The low levels of HeH₅⁶⁺ as an evenly spaced chain

Nuclei 1–6, of charges 1, 1, 1, 1, 2, 1, are fixed on the z axis at 0, 0.8, 1.6, 2.4, 3.2 and 4. An electron in ℝ³, at distances r₁, …, r₆ from them, has H = −½Δ − 1/r₁ − 1/r₂ − 1/r₃ − 1/r₄ − 2/r₅ − 1/r₆ in atomic units. Which levels lie below −2.205, and in what order?

Bounds are rounded outwards (lower ones down, upper ones up). Gaps come from the printed bounds.

The point group is C∞v, and no two sites are equivalent. Sectors with axial angular momentum 0, 1, 2 are σ, π, δ; π is 2-fold. The second level of σ is called 2σ. One s orbital on each of the 6 sites spans 6×σ, and the 18 p orbitals span 6×σ and 6×π.

The table gives the distances Rᵢⱼ and, from their unrounded values, the potential of the other charges Zⱼ and ⟨H⟩ (rounded up) in each nucleus's own 1s orbital.
site | to 1 | to 2 | to 3 | to 4 | to 5 | to 6 | Σ Zⱼ/Rᵢⱼ | 1s energy
1 | 0 | 0.8 | 1.6 | 2.4 | 3.2 | 4 | 3.17 | −3.12
2 | 0.8 | 0 | 0.8 | 1.6 | 2.4 | 3.2 | 4.27 | −3.77
3 | 1.6 | 0.8 | 0 | 0.8 | 1.6 | 2.4 | 4.79 | −4.17
4 | 2.4 | 1.6 | 0.8 | 0 | 0.8 | 1.6 | 5.42 | −4.40
5 | 3.2 | 2.4 | 1.6 | 0.8 | 0 | 0.8 | 3.85 | −5.58
6 | 4 | 3.2 | 2.4 | 1.6 | 0.8 | 0 | 4.10 | −3.61

By Birman–Schwinger, the levels below −(2.1)²/2 are as many as the eigenvalues above 2.1 of Σ ZᵢPᵢₙ/n, where Zᵢ is site i's charge and Pᵢₙ projects on its shell n of Sturmians (hydrogen orbitals with exponent 2.1) in the inner product of −½Δ + 2.205. Past shell N, replacing 1/n by 0 can only lower that count, and by 1/(N+1) only raise it. The larger count is finite once 7/(N+1) < 2.1, from N = 3 on. Interval arithmetic gives these numbers of levels in each sector, and of states in all:
N | σ | π | others | states | time
2 | ≥2 | ≥0 | ≥0 | ≥2 | 10 ms
3 | 3–8 | 1–3 | 0 | 5–14 | 40 ms
4 | 3–6 | 1–2 | 0 | 5–10 | 50 ms
6 | 5 | 2 | 0 | 9 | 70 ms
Once angular momentum 3 has no level, the centrifugal term empties all higher ones. So exactly 9 states, not counting spin, lie below −2.205.

Moving the exponent from 2.1 until a count changes encloses each level E.
level | N=4 (0.3 s) | N=8 (0.4 s) | N=18 (5.5 s) | functions | last gap/(−E)
1σ | [−6.16, −5.19] | [−5.87, −5.73] | [−5.825, −5.812] | 1026 | 0.2%
2σ | [−4.78, −4.01] | [−4.600, −4.522] | [−4.5801, −4.5744] | 1026 | 0.1%
3σ | [−3.89, −2.70] | [−3.59, −3.47] | [−3.5613, −3.5553] | 1026 | 0.2%
4σ | [−3.19, −2.10] | [−2.76, −2.58] | [−2.713, −2.700] | 1026 | 0.5%
5σ | [−2.70, −1.74] | [−2.419, −2.343] | [−2.3965, −2.3916] | 1026 | 0.2%
1π | [−3.15, −2.72] | [−3.051, −3.026] | [−3.04599, −3.04531] | 918 | 0.02%
2π | [−2.51, −1.81] | [−2.365, −2.325] | [−2.3565, −2.3554] | 918 | 0.05%
Of 10 pairs of levels in different sectors, these columns order 6, 9 and 10. N = 18 proves 1σ < 2σ < 3σ < 1π < 4σ < 5σ < 2π.

The first excitation, to 2σ, costs between 1.23 and 1.26.

With all lengths times 0.5, N = 18 gives 1σ in [−8.7683, −8.7644], 2σ in [−6.2979, −6.2938], 3σ in [−3.9605, −3.9573], 1π in [−4.14037, −4.14009], 4σ in [−3.1398, −3.1351], 5σ in [−2.6964, −2.6930] and 2π in [−2.71162, −2.71116]. So on the way 3σ crosses 1π and 5σ crosses 2π.